Is Seidl's plan optimal for five particles with a Gaussian repulsion?

On a continuous line, the unit cells from x = 0 to 13 have constant densities ρ = A 0.05, B 0.15, C 0.25, D 0.4, E 0.6, F 0.7, G 0.75, H 0.7, J 0.55, K 0.4, L 0.25, M 0.15, P 0.05. Pairs at distance d repel with w = exp(−d²/6.25). V is the least mean repulsion of any plan, a joint distribution of the 5 positions with density ρ.

Bounds on V are rounded outwards (lower ones down, upper ones up), and percentages come from the printed numbers. Numbers after “at least” are rounded down, and those after “within” up, as is the constant κ.

With ∫xρ = 32.4 and ∫x²ρ ≈ 242.6667, the mean d² of a pair is at most (1/2)(242.6667 − 1049.76/5) ≈ 16.357, which would need a fixed centre of mass. As w is falling and convex in d², V ≥ 0.730.

The running totals of ρ are 0.05, 0.2, 0.45, 0.85, 1.45, 2.15, 2.9, 3.6, 4.15, 4.55, 4.8, 4.95, 5. Seidl's plan puts particles where they reach t, t + 1, t + 2, t + 3 and t + 4, for t uniform in (0, 1), moving linearly through
t | positions | repulsion, at the unrounded positions
0 | 0, 4.25, 5.79, 7.14, 8.73 | 2.713
0.05 | 1, 4.33, 5.86, 7.21, 8.82 | 2.842
0.15 | 1.67, 4.5, 6, 7.36, 9 | 2.971
0.2 | 2, 4.58, 6.07, 7.43, 9.13 | 3.036
0.45 | 3, 5, 6.4, 7.79, 9.75 | 3.199
0.55 | 3.25, 5.14, 6.53, 7.93, 10 | 3.200
0.6 | 3.38, 5.21, 6.6, 8, 10.2 | 3.165
0.8 | 3.88, 5.5, 6.87, 8.36, 11 | 3.046
0.85 | 4, 5.57, 6.93, 8.45, 11.33 | 2.982
0.9 | 4.08, 5.64, 7, 8.55, 11.67 | 2.906
0.95 | 4.17, 5.71, 7.07, 8.64, 12 | 2.843
1 | 4.25, 5.79, 7.14, 8.73, 13 | 2.711
Integrating over t gives V ≤ 3.0344. The plan would be optimal if w were convex in d, but w is concave below d ≈ 1.77. The tangent at d = 2.81 stays under w down to 0, and using it on that stretch makes w convex and gives V ≥ 2.7841. The two differ because neighbours come within 1.36.

A plan on cell centres becomes a continuous one, with the same distances, when all particles slide together across their cells. This one gives V ≤ 3.096:
probability | cells | d | repulsion, rounded
0.05 | AEFHJ | 4, 5, 7, 8, 1, 3, 4, 2, 3, 1 | 2.879
0.05 | BEGGK | 3, 5, 5, 8, 2, 2, 5, 0, 3, 3 | 2.820
0.1 | BEGHK | 3, 5, 6, 8, 2, 3, 5, 1, 3, 2 | 2.657
0.1 | CEGHK | 2, 4, 5, 7, 2, 3, 5, 1, 3, 2 | 3.022
0.05 | CFFHK | 3, 3, 5, 7, 0, 2, 4, 2, 4, 2 | 3.229
0.1 | CFFJJ | 3, 3, 6, 6, 0, 3, 3, 3, 3, 0 | 3.428
0.1 | DFGHK | 2, 3, 4, 6, 1, 2, 4, 1, 3, 2 | 3.918
0.1 | DFGJL | 2, 3, 5, 7, 1, 3, 5, 2, 4, 2 | 3.022
0.15 | DFGJM | 2, 3, 5, 8, 1, 3, 6, 2, 5, 3 | 2.657
0.05 | DGGJP | 3, 3, 5, 9, 0, 2, 6, 2, 6, 4 | 2.630
0.15 | EEHHL | 0, 3, 3, 6, 3, 3, 6, 0, 3, 3 | 3.428

For a lower bound, take any plan and round each coordinate up or down at random, independently and without bias, to a mesh of spacing h. That adds a variance of h²/6 on average, so if w″ ≤ κ the repulsion rises by at most κh²/6 for each pair, or 5κh²/3 in all. Here w″ peaks at d² = 9.375, and κ = 0.143 suffices. Whatever the plan, each cell's weight goes equally to its ends, giving node occupations m. So for any potential u on the nodes, the rounded plan costs at least the mesh bound, Σmu + min(repulsion − Σu), minimized over all their configurations. For h = 1, with an optimal u rounded:
x = 0, 1, 2, 3, 4, 5, 6, 7, 8, 9, 10, 11, 12, 13: m = 0.025, 0.1, 0.2, 0.325, 0.5, 0.65, 0.725, 0.725, 0.625, 0.475, 0.325, 0.2, 0.1, 0.025; u = 0, 0.178, 0.48, 0.948, 1.494, 1.842, 2.049, 2.049, 1.842, 1.494, 0.948, 0.48, 0.178, 0
Rounded down, Σmu is 7.6200 and the minimum is −4.6070, with particles at 3, 5, 7, 7 and 10.

Finer meshes, with upper bounds from sliding plans across cells of side h (the best of which stands for V in gap/V), give
h | nodes | mesh bound | 5κh²/3, rounded up | V ≥ | V ≤ | gap/V | time
1 | 14 | 3.013 | 0.239 | 2.774 | 3.096 | 11% | 0.03 s
1/2 | 27 | 3.029 | 0.060 | 2.969 | 3.051 | 2.7% | 0.2 s
1/4 | 53 | 3.0323 | 0.0149 | 3.0174 | 3.0369 | 0.64% | 6 s

The best of these bounds are 3.0174 ≤ V ≤ 3.0344, so Seidl's plan is within 0.57%, but not proved optimal. Changing the range in w = exp(−d²/s), and taking the better of the mesh h = 1/4 and the bounds from Seidl's plan:
s | V ≥ | V ≤ | Seidl's plan | which is
1 | 0.3287 | 0.3288 | 0.3288 | optimal, as the tangent at d = 1.13 leaves w unchanged at all its distances
2.25 | 1.1716 | 1.1999 | 1.1999 | within 2.5%, but not proved optimal
16 | 5.17126 | 5.18220 | 5.22104 | too high by at least 0.74%
56.25 | 7.8039 | 7.8095 | 7.8802 | too high by at least 0.90%